Moment hierarchy for the spin-1/2 Heisenberg model on the J₁–J₂ body-centred cubic lattice, J = (1, 0.6)

Spins 1/2 sit on the infinite J₁–J₂ body-centred cubic lattice. Its 3D cell has one site (A), and A(1,0,0) is A shifted by (1,0,0) cells. Each cell's seven bonds form two symmetry classes:
class 1, J₁ = 1: A–A(1,0,0), A–A(0,1,0), A–A(0,0,1), A–A(1,1,1) (first neighbours, making a connected net)
class 2, J₂ = 0.6: A–A(1,1,0), A–A(1,0,1), A–A(0,1,1) (second neighbours, making separate nets)
H = Σ J Sᵢ·Sⱼ counts each bond once, with ħ = 1. Bound the ground-state energy per site, e.

Bounds and proved ranges are rounded outwards (lower ends down, upper ends up), and a tiny safety margin can shift even round values. Gaps and percentages come from the printed numbers.

Let c₁, c₂ be the means of ⟨S·S⟩ over each class. Then e = 4c₁ + 1.8 c₂. Squares give a first bound. Their four-spin terms cancel by S×S = iS, and an unbonded pair is given its extreme S·S.
Let S be A's spin, and L₁ the sum over A(1,0,0), A(−1,0,0), A(0,1,0), A(0,−1,0), A(0,0,1), A(0,0,−1), A(1,1,1), A(−1,−1,−1) and L₂ the sum over A(1,1,0), A(−1,−1,0), A(1,0,1), A(−1,0,−1), A(0,1,1), A(0,−1,−1). For U = −4.2 S − 0.5 L₁ − 0.2 L₂ + iS×(L₁ + 0.4 L₂) and V = 2.1 + S·(L₁ + 0.4 L₂),
  0 ≤ U†·U + V² = 17.64 + 14.8 S·L₁ + 6.4 S·L₂ + L₁² + 0.8 L₁·L₂ + 0.16 L₂².
On average S·L₁ = 8c₁, S·L₂ = 6c₂, L₁² ≤ 14 + 24c₂, L₁·L₂ ≤ 6 + 24c₁ and L₂² ≤ 12, so 137.6 c₁ + 62.4 c₂ ≥ −38.36.
Multiplying by 0.02907 gives e ≥ −1.11513 + R, with the remainder R = −0.00004 c₁ − 0.01397 c₂ (rounded away from zero). Since c₁ ≤ 1/4 and c₂ ≤ 1/4, R ≥ −0.00351. So e ≥ −1.1187.

Any state bounds e from above. These repeat a unit along the given cell vectors, perhaps with commuting or disjoint gates on top, so that interval arithmetic can evaluate them on the infinite lattice.
optimized unit | repeated by | e ≤
two unentangled spins | (1,1,0) (1,0,1) (0,1,1) | −0.55 + 10⁻⁶
two spins with 14 commuting gates exp(−iθSᶻSᶻ), one a bond, in local axes | (1,1,0) (1,0,1) (0,1,1) | −0.7210
one 16-site cluster | (2,2,0) (2,0,2) (0,2,2) | −0.6571
one 16-site cluster joined by four 4-site gates | (2,2,0) (2,0,2) (0,2,2) | −0.7012

The matrix ⟨P†Q⟩ over any list of operators is positive semidefinite in every state. A ground state averaged over symmetries keeps its energy, so entries can be equated under translations and 48 point operations, and many vanish or coincide by spin symmetries and time reversal. Optimizing over the remaining entries, or moments, is a semidefinite program, whose dual certificate is verified in interval arithmetic. The list is centred on A, with 1 included, and reach is the sum of an operator's sites' distances from the centre, in bonds. For example, with A, A(1,0,0), A(1,1,0) as sites 0 to 2, the matrix's real part, summed over components, includes
P \ Q | S₀ | S₁ | S₂ | iS₀×S₁ | iS₀×S₂
S₀ | 3/4 | c₁ | c₂ | −c₁ | −c₂
S₁ | c₁ | 3/4 | c₁ | c₁ | 0
S₂ | c₂ | c₁ | 3/4 | 0 | c₂
iS₀×S₁ | −c₁ | c₁ | 0 | 3/8 − (1/2)c₁ | (1/2)c₁
iS₀×S₂ | −c₂ | 0 | c₂ | (1/2)c₁ | 3/8 − (1/2)c₂

rung | operators added (how many) | moments | e ≥ | relative gap to −0.7210 | uncertified c₁, c₂ | seconds
1 | Sᵢ to reach 1 (15) | 6 | −1.6501 | 129% | −0.75, 0.75 | <0.1
2 | Sᵢ to reach 2 (65) | 21 | −1.6501 | 129% | −0.75, 0.75 | <0.1
3 | Sᵢ·Sⱼ on bonds to reach 3 (160) | 123 | −1.1586 | 61% | −0.29, 0.00 | 0.3
4 | Sᵢ×Sⱼ on bonds to reach 2 (50) | 160 | −0.8305 | 15% | −0.27, 0.14 | 0.4
5 | rank-2 SᵢSⱼ on bonds to reach 3 (160) | 313 | −0.8305 | 15% | −0.27, 0.14 | 0.7
6 | products of spins two steps apart to reach 2 (315) | 842 | −0.8044 | 12% | −0.28, 0.17 | 3
7 | Sᵢ to reach 3 (175); Sᵢ·Sⱼ on bonds to reach 4 (304); Sᵢ×Sⱼ on bonds to reach 3 (160); rank-2 SᵢSⱼ on bonds to reach 4 (304) | 1567 | −0.7850 | 8.9% | −0.28, 0.18 | 18
Rank 2 is the symmetric traceless part of the tensor product, and pairs two steps apart get all three products. The levels of a bond require −c₂ ≥ −0.25, but rungs 1 and 2 have −0.75 and −0.75. Rung 3 has 0.00.

Starting from rung 6's −0.8044, each group of operators is either dropped or extended by one shell, and the extensions' gains were used to choose rung 7:
operators | e ≥ if dropped | next reach (how many) | moments | e ≥ if extended
Sᵢ | −0.8045 | 3 (175) | 870 | −0.7901
Sᵢ·Sⱼ on bonds | −0.8044 | 4 (304) | 1079 | −0.8044
Sᵢ×Sⱼ on bonds | −0.8045 | 3 (160) | 842 | −0.7929
rank-2 SᵢSⱼ on bonds | −0.8044 | 4 (304) | 1539 | −0.8044
products of spins two steps apart | −0.8305 | not run | – | –
Dropping products of spins two steps apart costs most, 0.0261 or 31% of that rung's gap. Of the extensions that were run, that of Sᵢ gains most, 0.0143 or 17% of that rung's gap. Adding Sᵢ·Sⱼ on bonds gained 0.4915 at first, but none of that is lost by dropping them now.

Rung 7 raises the −1.1187 worked out above to −0.7850, with a separate certificate that isn't printed. So −0.7850 ≤ e ≤ −0.7210, which is 0.1710 to 0.2350 below the unentangled state's −0.55. Minimizing and maximizing a mean under rung 6 and e ≤ −0.7210 bounds it too.
symmetry-averaged mean | rung 7, uncertified | best trial state | proved range
c₁ | −0.279 | −0.280 | −0.297 to −0.123
c₂ | 0.184 | 0.223 | −0.126 to 0.244
S·S on A–A(1,−1,0) (2 steps) | 0.174 | not run | 0.027 to 0.243
S·S on A–A(2,1,0) (2 steps) | −0.147 | not run | −0.246 to 0.067
S·S on A–A(2,−1,0) (3 steps) | −0.165 | not run | −0.316 to 0.090
S·S on A–A(2,1,−1) (3 steps) | 0.144 | not run | ≥ −0.262

At other values of J₂, rung 6 and a state with commuting gates, its repeating unit and angles chosen afresh for each row, give these bounds, beside the rung's uncertified means:
J₂ | e ≥ | e ≤ | relative gap | c₁ | c₂ | S·S on A–A(1,−1,0)
0 | −1.1862 | −1.1324 | 4.8% | −0.30 | 0.23 | 0.22
0.2 | −1.0508 | −0.9933 | 5.8% | −0.30 | 0.22 | 0.21
0.4 | −0.9205 | −0.8559 | 7.5% | −0.29 | 0.21 | 0.20
0.8 | −0.8261 | −0.7428 | 11% | −0.05 | −0.27 | 0.20
1 | −0.9979 | −0.9079 | 9.9% | −0.03 | −0.30 | 0.21
1.4 | −1.3639 | −1.2532 | 8.8% | −0.02 | −0.31 | 0.22